Free energy of the six-state clock antiferromagnet on the medial martini lattice

The infinite medial martini lattice has sites A to F in each cell (x,y). The bonds are A–B, A–C, A–E(1,−1), A–F(0,−1), B–C, B–D, B–E, C–D, C–F, D–E, D–F, E–F(−1,0) and their translates, where a bare letter means cell 0. Each site has an angle θ of 0 to 5 times 60°, and cᵢⱼ = 2cos(θᵢ − θⱼ). The Boltzmann weight has a factor (5/6)^cᵢⱼ for each bond. Z sums these weights on a box of N sites with free boundaries. Bound p = lim (ln Z)/N, which is −βf per site.

Bounds are rounded outwards (lower ones down, upper ones up). Gaps and percentages come from the printed numbers.

The best product state found is uniform. Its mean log weight is zero, so its entropy gives p ≥ 1.7917 (Gibbs–Bogoliubov).

Order the sites by y, then x, then letter, and write the weight as a product of one factor W per site, which depends on that site and on a few earlier ones, its shield. Summing over the last site turns its W into a number R(shield), and so on backwards, so each site multiplies Z by between min R and max R. Moving a positive factor from some sites in one W to their translates in another leaves p unchanged, and can make R more even. Each site is numbered 0, and its shield 1, 2, … is the first k of its list, but always includes those before the semicolon, with which it interacts.
A: E(1,−1), F(0,−1); F(−1,0), E(2,−1), F(1,−1)
B: A; F(−1,0), E(2,−1), F(1,−1), E(−1,0)
C: B, A; F(−1,0), E(2,−1), F(1,−1)
D: C, B; F(−1,0), E(2,−1), F(1,−1)
E: D, B, F(−1,0); E(−1,0), F(−2,0)
F: D, C; E(2,−1), F(1,−1), E(3,−1)
Shield states are listed up to rotations and reflections of all the spins together.

With nothing moved, only the sites that interact with site 0 matter.
A: W = (5/6)^(c₀₁ + c₀₂), so R(00) = 0.4823 + 2×0.6944 + 2×1.4400 + 2.0736 ≈ 6.825, R(01) = 2×0.5787 + 2 + 2×1.7280 ≈ 6.613, R(02) = 2×0.8333 + 0.6944 + 2×1.2000 + 1.4400 = 6.201, R(03) = 6 = 6.000.
B: W = (5/6)^c₀₁, and R = 25/36 + 2×5/6 + 2×6/5 + 36/25 = 5581/900 always.
C: W = (5/6)^(c₀₁ + c₀₂), so R(00) = 0.4823 + 2×0.6944 + 2×1.4400 + 2.0736 ≈ 6.825, R(01) = 2×0.5787 + 2 + 2×1.7280 ≈ 6.613, R(02) = 2×0.8333 + 0.6944 + 2×1.2000 + 1.4400 = 6.201, R(03) = 6 = 6.000.
D: W = (5/6)^(c₀₁ + c₀₂), so R(00) = 0.4823 + 2×0.6944 + 2×1.4400 + 2.0736 ≈ 6.825, R(01) = 2×0.5787 + 2 + 2×1.7280 ≈ 6.613, R(02) = 2×0.8333 + 0.6944 + 2×1.2000 + 1.4400 = 6.201, R(03) = 6 = 6.000.
E: W = (5/6)^(c₀₁ + c₀₂ + c₀₃), so R(000) = 0.3349 + 2×0.5787 + 2×1.7280 + 2.9860 ≈ 7.934, R(001) = R(010) = R(011) = 0.402 + 0.482 + 1.200 + 2.488 + 2.074 + 0.833 = 7.479, R(002) = R(020) = R(022) = 2×0.5787 + 2 + 2×1.7280 ≈ 6.613, R(012) = R(015) = R(021) = 2×0.6944 + 0.4823 + 2×1.4400 + 2.0736 ≈ 6.825, R(024) = 6 = 6.000, and otherwise R = 6.201.
F: W = (5/6)^(c₀₁ + c₀₂), so R(00) = 0.4823 + 2×0.6944 + 2×1.4400 + 2.0736 ≈ 6.825, R(01) = 2×0.5787 + 2 + 2×1.7280 ≈ 6.613, R(02) = 2×0.8333 + 0.6944 + 2×1.2000 + 1.4400 = 6.201, R(03) = 6 = 6.000.
Hence, rounding outwards, 6.000 × 5581/900 × 6.000 × 6.000 × 6.000 × 6.000 ≤ e^(6p) ≤ 6.825 × 5581/900 × 6.825 × 6.825 × 7.935 × 6.825, and 1.797 ≤ p ≤ 1.930.

At k = 1, move factors from 1,2 of A to 0,3 of E; 1,2 of C to 0,1 of B; 1,2 of D to 0,1 of C; 1,2 of E to 0,2 of D and 1,2 of F to 0,1 of D.
A: W = (5/6)^(c₀₁ + c₀₂) · (30/31)^c₁₂, so R(00) = 0.452 + 2×0.650 + 2×1.349 + 1.942 = 6.392, R(01) = 2×0.560 + 2×0.968 + 2×1.672 = 6.400, R(02) = 2×0.861 + 0.718 + 2×1.240 + 1.488 = 6.408, R(03) = 6×1.0678 ≈ 6.407.
B: W = (5/6)^c₀₁ · (35/34)^c₀₁, and R = 0.7359 + 2×0.8578 + 2×1.1657 + 1.3589 ≈ 6.142 always.
C: W = (5/6)^(c₀₁ + c₀₂) · (34/35)^c₁₂ · (44/43)^c₀₁, so R(00) = 0.4765 + 2×0.6706 + 2×1.3280 + 1.8689 ≈ 6.343, R(01) = 0.5886 + 0.5752 + 0.9494 + 1.6032 + 1.6405 + 0.9940 ≈ 6.351, R(02) = 0.8982 + 0.7315 + 0.8383 + 1.1798 + 1.4487 + 1.2640 ≈ 6.361, R(03) = 1.1095 + 2×1.0843 + 2×1.0356 + 1.0121 ≈ 6.361.
D: W = (5/6)^(c₀₁ + c₀₂) · (43/44)^c₁₂ · (32/31)^c₀₂ · (31/30)^c₀₁, so R(00) = 0.5240 + 2×0.7075 + 2×1.2893 + 1.7406 ≈ 6.258, R(01) = 0.623 + 0.623 + 0.976 + 1.532 + 1.534 + 0.978 = 6.266, R(02) = 0.8821 + 0.7580 + 0.8793 + 1.1871 + 1.3814 + 1.1908 ≈ 6.279, R(03) = 1.049 + 2×1.048 + 2×1.046 + 1.045 = 6.282.
E: W = (5/6)^(c₀₁ + c₀₂ + c₀₃) · (31/30)^c₀₃ · (31/32)^c₁₂, so R(000) = 0.3356 + 2×0.5612 + 2×1.5694 + 2.6244 ≈ 7.221, R(001) = 6.876, R(002) = 6.213, R(003) = 0.6104 + 2×0.7568 + 2×1.1637 + 1.4430 ≈ 5.894, R(010) = R(011) = 7.059, R(012) = R(015) = 6.544, R(013) = R(014) = 6.049, R(020) = R(022) = 6.717, R(021) = 6.895, R(023) = R(025) = 6.370, R(024) = 6.200, and otherwise R = 6.537.
F: W = (5/6)^(c₀₁ + c₀₂) · (30/31)^c₁₂, so R(00) = 0.452 + 2×0.650 + 2×1.349 + 1.942 = 6.392, R(01) = 2×0.560 + 2×0.968 + 2×1.672 = 6.400, R(02) = 2×0.861 + 0.718 + 2×1.240 + 1.488 = 6.408, R(03) = 6×1.0678 ≈ 6.407.
Hence, rounding outwards, 6.391 × 6.141 × 6.342 × 6.258 × 5.894 × 6.391 ≤ e^(6p) ≤ 6.408 × 6.142 × 6.362 × 6.283 × 7.222 × 6.408, and 1.829 ≤ p ≤ 1.866.

Next, arbitrary moved factors are optimized for each side separately, the lower one by a local search. The upper bound is then the Markov entropy decomposition, which replaces the entropy per site by that of a site given its shield. Gaps are relative to Δ = p − 1.7918, the gain over uniformly random states, which is 0.0571 at the midpoint of the best bounds.
k | shield states | p ≥ | p ≤ | gap/Δ | time
1 | 37 | 1.839 | 1.858 | 33% | 0.1 s
2 | 40 | 1.840 | 1.858 | 32% | 0.1 s
3 | 120 | 1.84871 | 1.84903 | 0.56% | 0.1 s
4 | 672 | 1.848841 | 1.848904 | 0.11% | 0.7 s
5 | 3,936 | 1.8488716 | 1.8488732 | 0.0028% | 15 s

The Bethe approximation, 1.8577, lies 15% of Δ above the best upper bound. At k = 3, the upper bound is 1.930 with nothing moved, no better with one-site factors, 1.84918 with pairs and 1.84903 with triples, as with all factors.

The local distribution that attains the k = 5 upper bound has, uncertified, ⟨cᵢⱼ⟩ = −0.290, against 0 in the product state. With the weight (5/6)^(cᵢⱼ) changed to w^(cᵢⱼ), w = 1250/1503 gives p ≤ 1.8500363 and w = 167/200 gives p ≤ 1.8477200. As p is convex in ln w, with slope 2⟨cᵢⱼ⟩, chords to p ≥ 1.8488716 prove −0.2915 ≤ ⟨cᵢⱼ⟩ ≤ −0.2881, averaged over bonds. For the entropy s = p − 2⟨cᵢⱼ⟩ ln(5/6) that means 1.7425 ≤ s ≤ 1.7439, out of ln 6 = 1.792.